Bounds from concavity in the two-orbital Kanamori model on the chain at n = 2

Spin-½ electrons move on an infinite one-dimensional lattice. Each site i also has a second orbital, labelled i′. The bonds are j–(j+1). Each site has two bonds.

  H = Σ_bonds [−t T_ij − t′ T_i′j′] + Σ_sites [(U/2) q_i² + (U₂/2) q_i′² + U′ q_i q_i′ − J_H(2 S_i·S_i′ + (1/2) q_i q_i′ − P_ii′)],

with T_ij = Σ_σ (c†_iσ c_jσ + h.c.), q_i = n_i − 1, S_i the spin at i and P_ij = c†_i↑ c†_i↓ c_j↓ c_j↑ + h.c. Here t = 1, t′ = 0.5, U = 8, U₂ = 8, U′ = 4 and J_H = 2. There are n = 2 electrons per site, and e is the ground-state energy per site. What do energy bounds at other values of U prove about w = ⟨∂H/∂U⟩ per site, in any ground state at U = 8?

Bounds on e and w are rounded outwards (lower ones down, upper ones up). Gaps come from the printed numbers.

Here w = 0.5⟨q_i²⟩, averaged over equivalent terms. The ground state at U = 8 is a trial state at any other U, so e(U) ≤ e(8) + (U − 8)w. A lower bound at a larger U therefore limits w from below, and one at a smaller U from above.

Lower bounds come from Anderson's argument. In a symmetry-averaged state equivalent terms have equal means, so one cell of H has the same mean as any cluster operator h with the same total coefficient for each type of term. That mean is at least the lowest level of h over all particle numbers. The coefficients are optimized on the sites 0 1, and then on 0 1 2 3, there with T_ij and S_i·S_j allowed on further pairs, in 8 s a point. Upper bounds are from matrix-product states of bond dimension up to 56. The gap between the two is given relative to the energy that the upper bound gains over uncorrelated sites, filled at random so as to minimize just the on-site terms.

At U = 8, with sites numbered from 1 as listed, the coefficients on two sites round to
  h = −T_12 − 0.5 T_1′2′ + 2(P_11′ + P_22′)/2 − 4(S_1·S_1′ + S_2·S_2′)/2 + 4(q_1² + q_2²)/2 + 4(q_1′² + q_2′²)/2 + 3(q_1 q_1′ + q_2 q_2′)/2.
With 0, 1, 2, … electrons the lowest levels are about 11.00, 6.50, 2.92, 0.39, −1.739, 0.39, 2.92, 6.50, 11.00. The proved minimum gives e ≥ −1.7391.

At U = 16, the coefficients on two sites round to
  h = −T_12 − 0.5 T_1′2′ + 2(P_11′ + P_22′)/2 − 4(S_1·S_1′ + S_2·S_2′)/2 + 8(q_1² + q_2²)/2 + 4(q_1′² + q_2′²)/2 + 3(q_1 q_1′ + q_2 q_2′)/2.
The levels are about 15.00, 8.50, 3.52, 0.75, −1.491, 0.75, 3.52, 8.50, 15.00. The proved minimum gives e ≥ −1.4912.

The table's other lower bounds, including all those on 4 sites, come from separate certificates that are not shown. Unless stated otherwise, what follows uses the better lower bound in each row.
U | lower bound, 2 sites | lower bound, 4 sites | upper bound | uncorrelated sites | gap
0 | −2.6587 | −1.9355 | – | – | –
2 | −2.2855 | −1.6395 | – | – | –
4 | −2.0329 | −1.4729 | −1.4310 | −1.0000 | 9.7%
6 | −1.8604 | −1.3760 | – | – | –
8 | −1.7391 | −1.3148 | −1.2948 | −1.0000 | 6.8%
12 | −1.5840 | −1.2432 | – | – | –
16 | −1.4912 | −1.2030 | −1.1929 | −1.0000 | 5.2%
24 | −1.3872 | −1.1596 | – | – | –
32 | −1.3311 | −1.1367 | – | – | –

The chords from U = 8 are:
  to 0: w ≤ (−1.2948 + 1.9355)/8 ≤ 0.081
  to 2: w ≤ (−1.2948 + 1.6395)/6 ≤ 0.058
  to 4: w ≤ (−1.2948 + 1.4729)/4 ≤ 0.045
  to 6: w ≤ (−1.2948 + 1.3760)/2 ≤ 0.041
  to 12: w ≥ (−1.2432 + 1.2948)/4 ≥ 0.012
  to 16: w ≥ (−1.2030 + 1.2948)/8 ≥ 0.011
  to 24: w ≥ (−1.1596 + 1.2948)/16 ≥ 0.008
  to 32: w ≥ (−1.1367 + 1.2948)/24 ≥ 0.006
So 0.012 ≤ w ≤ 0.041, from U = 12 and 6. The trial state has 0.022 (uncertified). With two sites the range is −0.002 to 0.166.

At U = 4 the best chords go to 8 and 2: w ≥ (−1.3148 + 1.4310)/4 ≥ 0.029 and w ≤ (−1.4310 + 1.6395)/2 ≤ 0.105, against 0.052 in the trial state.
At U = 16 the best chords go to 24 and 12: w ≥ (−1.1596 + 1.1929)/8 ≥ 0.004 and w ≤ (−1.1929 + 1.2432)/4 ≤ 0.013, against 0.007 in the trial state.
Thus w falls by at least 0.016 from U = 4 to 16. Concavity also fills in the table: e(10) is at least the average of −1.3148 and −1.2432, so at least −1.2790, and at most −1.2948 + 2 × (0.041) ≤ −1.2128.